One proton and four neutrons in the 0d5/2 shell with J = 0 and J = 5 pairing: bounds on the lowest I = 3/2, T = 3/2 level

One proton and four neutrons occupy one j = 5/2 orbit, a finite basis of 12 states, as in the simplest model of ²¹F on a ¹⁶O core. In MeV,
H = −n₀ − 0.25 n₅,
where n_J counts the pairs of angular momentum J = 0, …, 5 (isospin 1 for even J, 0 for odd). Bound E, the lowest of the two levels with total spin I = 3/2 and isospin T = 3/2.

Bounds are rounded outwards (lower ones down, upper ones up). Gaps and percentages come from the printed numbers.

⟨H⟩ depends only on the mean n_J ≥ 0, so minimizing it under any conditions that every state obeys bounds E from below. There are 5·4/2 = 10 pairs, so E ≥ 10·(−1) = −10. Written as a sum over pairs, T² fixes Y = n₀ + n₂ + n₄ at T(T + 1)/2 + 3·5·3/8 = 15/2. Likewise I² fixes X = 2 n₁ + 6 n₂ + 12 n₃ + 20 n₄ + 30 n₅ at I(I + 1) + 5·3·j(j + 1) = 15/4 + 525/4 = 135. These sum rules give −5.13, at n₀ = 9/2, n₄ = 3 and n₅ = 5/2.

The square of the rank-k multipole operator (k = 2, …, 5) can't be negative. Recoupled into pairs, it is G_k = 5 + 2 Σ R_k(J) n_J ≥ 0, with R_k(J) = −6(−1)^J{5/2 5/2 J; 5/2 5/2 k} (a 6j symbol). The isovector one (k ≥ 1) is G′_k = 15 + 2 (Σ_(J even) − 3 Σ_(J odd)) R_k(J) n_J ≥ 0. The SO(5) quasi-spin Casimir gives n₀ = [(5 − v)(13 − v)/4 + t(t + 1) − 15/4]/6 at seniority v and reduced isospin t. State counting allows (v, t) = (3, 3/2) and (3, 1/2), with n₀ = 5/6 and 1/3, so 1/3 ≤ n₀ ≤ 5/6.

Of these 11 inequalities the minimum violates four. Each step imposes the violated one that raises the bound most. Bounds come from the unrounded minima.
1. Imposing n₀ ≤ 5/6 gives E ≥ −1.46, at n₀ = 5/6, n₂ = 110/21, n₄ = 10/7 and n₅ = 5/2. In its place, G₃ (which was −6.1) would give −3.42, G₅ (which was −4.1) would give −3.49 and G′₁ (which was −3.9) would give −4.63.
2. G′₁ = 15 − (70 n₀ − 186 n₁ + 46 n₂ − 66 n₃ − 10 n₄ + 150 n₅)/35 is −27/7 there. Imposing G′₁ ≥ 0 gives E ≥ −1.39, at n₀ = 5/6, n₁ ≈ 0.301, n₂ = 445/96, n₄ = 65/32 and n₅ ≈ 2.20. In its place, G₅ (which was −0.47) would give −1.42.
Now all 11 hold. The linear program's multipliers give a certificate, in which no term after the first is negative in this sector. Using Σ n_J = 10,
H = −7435/5376 + (5/56) n₃ + (5/6 − n₀) + (5/256) G′₁ + (31/224) (Y − 15/2) − (1/448) (X − 135) ≥ −7435/5376.
Leaving out one group at a time, the linear program falls to −2.53 without seniority and to −1.42 without the G′_k, and can spare the even-rank G_k or the odd-rank G_k.

Trial states in this sector bound E from above. One of greatest G₂, with n_J ≈ 0.74, 0.39, 3.09, 1.17, 3.67, 0.94, gives E ≤ −0.97. The best I = 3/2, T = 3/2 vector in 11 determinants (20 ms), with n_J ≈ 0.83, 0.12, 3.13, 1.46, 3.54, 0.92, gives E ≤ −1.05. The best vector's excess of 0.34 MeV over −1.39 comes from the certificate's terms (multiplier times value in the unrounded state), led by (5/256)·9.68 for G′₁ (56%) and (5/56)·1.46 for n₃ (38%). The other 6% is rounding and smaller terms.

For O of the form a†a†a† (T1) or a†a†a (T2), the three-body terms of O†O + OO† ≥ 0 cancel, which leaves 25 matrix conditions on the n_J, of size ≤ 6. Step 2 violates six, above all T2 at rank 7/2 and isospin 1/2. That one implies −27 n₀ + 201 n₁ − 35 n₂ + 201 n₃ + 37 n₄ − 57 n₅ ≥ 0, where step 2 has −174, and this cut alone gives −1.28. With all 25, a minimum (uncertified) has n_J ≈ 0.83, 0.76, 3.71, 0.01, 2.96, 1.73.
conditions | E ≥ | gap | time
sum rules | −5.13 | 408% | <1 ms
linear program | −1.39 | 34% | 1 ms
+ T1 | −1.32 | 27% | 20 ms
+ T2 | −1.27 | 22% | 50 ms
Gaps to the upper bound are shares of the 1 MeV spread of the pair energies. So −1.27 ≤ E ≤ −1.05 MeV, with the lower bound from the T2 row, whose own certificate isn't printed.

Adding ⟨H⟩ ≤ −1.05 and extremizing each n_J encloses its mean in the true lowest state.
J | linear program | + T1, T2
0 | 0.50 to 0.84 | 0.62 to 0.84
1 | 0.00 to 1.62 | 0.00 to 1.20
2 | 1.99 to 5.12 | 2.31 to 4.04
3 | 0.00 to 1.64 | 0.00 to 1.64
4 | 1.88 to 4.67 | 2.82 to 4.36
5 | 0.86 to 2.20 | 0.86 to 1.74
An average state of this isospin has n₀ = 0.5, so the lowest one has at least 1.2 times as many J = 0 pairs.